Three different atoms in a one-dimensional trap

Atoms A, B and C of masses 6, 4 and 1 move on a continuous line, each in a harmonic trap with ħ = ω = 1. Pairs repel by gδ(x − x′), with g(AB) = 5, g(AC) = 2 and g(BC) = 5. E is the third level of odd parity of the internal motion, without the centre of mass's ½.

Bounds are rounded outwards (lower ones down, upper ones up). Gaps come from the printed numbers.

In mass-scaled coordinates this is a plane oscillator, where a pair of reduced mass μ makes a δ line of strength γ = g√μ: 5√(12/5) = 7.7460 for AB, 2√(6/7) = 1.8516 for AC and 5√(4/5) = 4.4721 for BC. Each ordering fills a wedge of angle φ, with cos²φ = (12/5) × (6/7)/6² = 2/35 (76.17°) for BAC, cos²φ = (12/5) × (4/5)/4² = 3/25 (69.73°) for ABC and cos²φ = (6/7) × (4/5)/1² = 24/35 (34.10°) for ACB. Free levels are 2, 2, 4, 4, 4, 4, 6, 6, …, and hard cores on all three pairs give 3 + 180°/76.17° in BAC, so 4 ≤ E ≤ 5.364.

Weinstein weakens each line by letting it act on only n Hermite modes. With G their free resolvent, each negative eigenvalue of 1/γ + G(ε) is a level lifted above ε. One mode for each line lifts this level by less than 0.01.

Rayleigh–Ritz with polynomials in each wedge's polar coordinates gives upper bounds. Gaps are relative to the shift from 4, about 0.757.
n | trial functions | lower | upper | gap | time
1 | hard cores | 4.00 | 5.37 | 181% | 70 ms
2 | 18 | 4.75 | 5.11 | 48% | 80 ms
4 | 60 | 4.75657 | 4.75702 | 0.059% | 0.13 s
8 | 126 | 4.756699 | 4.756726 | 0.0036% | 0.15 s
16 | 270 | 4.7567199 | 4.7567246 | 0.00062% | 0.37 s
32 | 432 | 4.75672363 | 4.75672453 | 0.00012% | 0.90 s
So 4.75672363 ≤ E ≤ 4.75672453. Eight modes give 4.103 without AB (whose trial ⟨V⟩ is 0.018), 4.141 without AC (whose trial ⟨V⟩ is 0.434) and 4.213 without BC (whose trial ⟨V⟩ is 0.145).

The same methods enclose the other low levels of this symmetry.
level | free | bounds (lower at n = 8) | all cores hard
lowest | 2 | [2.988047, 2.988084] | 1 + 180°/76.17° ≈ 3.363 in BAC
second | 2 | [3.314527, 3.314584] | 1 + 180°/69.73° ≈ 3.581 in ABC
fourth | 4 | [4.96106, 4.96118] | 3 + 180°/69.73° ≈ 5.581 in ABC
fifth | 4 | [5.26899, 5.26922] | 1 + 360°/76.17° ≈ 5.726 in BAC
sixth | 4 | [5.513752, 5.513756] | 1 + 360°/69.73° ≈ 6.163 in ABC

Scaling all couplings:
g(AB), g(AC), g(BC) | lower at n = 16 | upper
0.5, 0.2, 0.5 | 4.0680313 | 4.0680314
2.5, 1, 2.5 | 4.3927704 | 4.3927718
10, 4, 10 | 5.090544 | 5.090571
50, 20, 50 | 5.306833 | 5.306871